Weighted clusters for the spin-1/2 Heisenberg model on a bond-depleted dice lattice, J = (1, 0.2, 1, 0.8)

Spins 1/2 sit on an infinite dice lattice with 1/3 of its bonds removed. Its 2D cell has six sites (A, B1, B2, C1, C2, D), and B1(−1,0) is B1 shifted by (−1,0) cells. Each cell's eight bonds form four symmetry classes:
class 1, J₁ = 1: A–B1, A–B2 (making three-site paths)
class 2, J₂ = 0.2: A–C1, A–C2 (making three-site paths)
class 3, J₃ = 1: A–B1(−1,0), A–B2(1,0) (making three-site paths)
class 4, J₄ = 0.8: C1–D, C2–D(1,1) (making three-site paths)
H = Σ J Sᵢ·Sⱼ counts each bond once, with ħ = 1. Bound the ground-state energy per site, e.

Bounds are rounded outwards (lower ones down, upper ones up). Gaps and percentages come from the printed numbers.

Let c₁, c₂, c₃, c₄ be the means of ⟨S·S⟩ over each class. Then e = (1/3)c₁ + (1/15)c₂ + (1/3)c₃ + (4/15)c₄. Adding angular momenta shows 2c₄ ≥ −1 on a two-arm star (D, C1, C2(−1,−1)), 2c₁ + 2c₃ ≥ −3/2 on a four-arm star (A, B1, B2, B1(−1,0), B2(1,0)) and 2c₁ + 2c₂ + 2c₃ ≥ −2 on a six-arm star (A, B1, B2, C1, C2, B1(−1,0), B2(1,0)). Multiplying by 2/15, 2/15 and 1/30 and summing gives e ≥ −0.4000.

Any state bounds e from above. These repeat a unit along the given cell vectors, perhaps with commuting or disjoint gates on top, so that interval arithmetic can evaluate them on the infinite lattice.
optimized unit | repeated by | e ≤
six unentangled spins | (1,0) (0,1) | −0.25 + 10⁻⁶
six spins with 8 commuting gates exp(−iθSᶻSᶻ), one a bond, in local axes | (1,0) (0,1) | −0.3684
one 15-site and one 3-site cluster | (3,0) (0,1) | −0.3717
one 15-site and one 3-site cluster joined by one 4-site gate | (2,1) (1,−1) | −0.3822

For Anderson's cluster bound, spread one cell's total couplings, 2 for c₁, 0.4 for c₂, 2 for c₃ and 1.6 for c₄, over the matching terms in a cluster, to make an operator W. Averaged over its symmetry copies, ⟨W⟩ = 6e in the ground state, so e ≥ λ/6 for its lowest eigenvalue λ. The weights can be tuned, and other terms added with weights that cancel over equivalent places, since neither changes that average. These are five of 46 clusters tried with tuned weights, each the best trade-off of bound and simplicity in its size range, except V, picked as a weaker contrast:
I, C1 with its two neighbours and four further sites: C1, D, A, B1(−1,0), B1, B2(1,0), C2(−1,−1)
II, C1 with its two neighbours and six further sites: C1, D, A, B1(−1,0), B1, B2, B2(1,0), C2(−1,−1), A(1,0)
III, C1 with its two neighbours and eight further sites: C1, D, A, B1(−1,0), B1, B2, B2(1,0), C2(−1,−1), C2, A(−1,0), A(1,0)
IV, A with its six neighbours and six further sites: A, B1(−1,0), B2(1,0), B1, B2, C1, C2, A(1,0), A(−1,0), D, D(1,1), C1(1,1), C2(−1,−1)
V, D with its two neighbours and ten further sites: D, C1, C2(−1,−1), A, A(−1,−1), B1(−1,0), B2(0,−1), B1, B2(−1,−1), B2, B1(−1,−1), A(−1,0), A(0,−1)

The table has certified lower bounds on e, with the number of free weights in brackets. The gap is from a row's best bound to the best trial state's energy, relative to that energy's magnitude, 0.3822.
cluster | sites | bonds by class | equal weights | tuned weights | added pair terms | added four-site terms | gap | seconds
I | 7 | 1+1+2+2 | −0.4369 | −0.4368 (2) | none free | none free | 14% | <0.1
II | 9 | 3+1+3+2 | −0.4125 | −0.3921 (5) | −0.3921 (7) | −0.3921 (13) | 2.6% | 0.1
III | 11 | 4+2+4+2 | −0.4232 | −0.3917 (8) | −0.3909 (19) | not run | 2.3% | 0.5
IV | 13 | 4+2+4+4 | −0.4220 | −0.3908 (3) | none free | not run | 2.3% | 1
V | 13 | 6+2+4+2 | −0.4422 | −0.4334 (3) | −0.4333 (4) | not run | 13% | 1
On IV, tuned weights close 78% of the gap from −0.4220 and added pair terms none. The 11 sites of III beat the 13 of V by 0.0424.

Number the sites of II from 1 to 9. Each row's terms share its weight evenly.
for | terms | equal weight | mean in a ground state of that W | tuned weight
c₁ | 3–5 | 2/3 | −0.339 | 0.99
c₁ | 3–6 | 2/3 | −0.372 | 0.98
c₁ | 7–9 | 2/3 | −0.490 | 0.03
c₂ | 1–3 | 0.4 | −0.196 | 0.4
c₃ | 3–4 | 2/3 | −0.372 | 0.98
c₃ | 3–7 | 2/3 | −0.339 | 0.99
c₃ | 5–9 | 2/3 | −0.490 | 0.03
c₄ | 1–2 | 0.8 | −0.458 | 0.84
c₄ | 2–8 | 0.8 | −0.536 | 0.76
Equal weights let c₃ be −0.490 on 5–9 but −0.339 on the equivalent 3–7. Tuning gives these two terms the weights 0.030 and 0.99, and both means become −0.372 in a mixture of the tuned W's lowest states. For total Sᶻ = 1/2, 3/2, 5/2, 7/2, 9/2, W's lowest levels are −2.3524, −2.3524, −2.3175, −1.1435, 1.5000. With these rounded weights, interval Cholesky factorization proves W ≥ −2.3525, so e ≥ −0.3921.

The best lower bound is the table's entry for IV with tuned weights, whose certificate isn't printed. So −0.3908 ≤ e ≤ −0.3822, which is 0.1322 to 0.1408 below the unentangled state's −0.25. Quantum Monte Carlo on 960 sites at temperature 1/40 gives an uncertified −0.3828 ± 0.0001, 93% of the way from the lower bound to the upper.
uncertified mean | optimum of cluster IV | best trial state | difference × coefficient in e
c₁ | −0.3728 | −0.3612 | 0.0039
c₂ | −0.1379 | −0.1218 | 0.0011
c₃ | −0.3728 | −0.3619 | 0.0036
c₄ | −0.4988 | −0.4994 | −0.0002
The last column adds up to 0.0084, which differs from cluster IV's gap of 0.0086 owing to rounding.

Retuning cluster IV, without added terms, at other values of J₄ gives these bounds, beside its uncertified means:
J₄ | e ≥ | c₁ | c₂ | c₃ | c₄
0.2 | −0.2915 | −0.37 | −0.16 | −0.37 | −0.49
0.4 | −0.3244 | −0.37 | −0.15 | −0.37 | −0.50
0.6 | −0.3576 | −0.37 | −0.14 | −0.37 | −0.50
1 | −0.4241 | −0.37 | −0.14 | −0.37 | −0.50
1.2 | −0.4574 | −0.37 | −0.13 | −0.37 | −0.50
1.6 | −0.5240 | −0.37 | −0.13 | −0.37 | −0.50
Used as a trial state at another J₄, the original ground state has energy e + ((1/3)c₄)(J₄ − 0.8), which can't be below that row's bound. Since e ≤ −0.3822, J₄ = 1.6 gives c₄ ≥ (−0.5240 + 0.3822)/(4/15) ≥ −0.532 and J₄ = 0.2 gives c₄ ≤ (−0.2915 + 0.3822)/(−0.2) ≤ −0.453.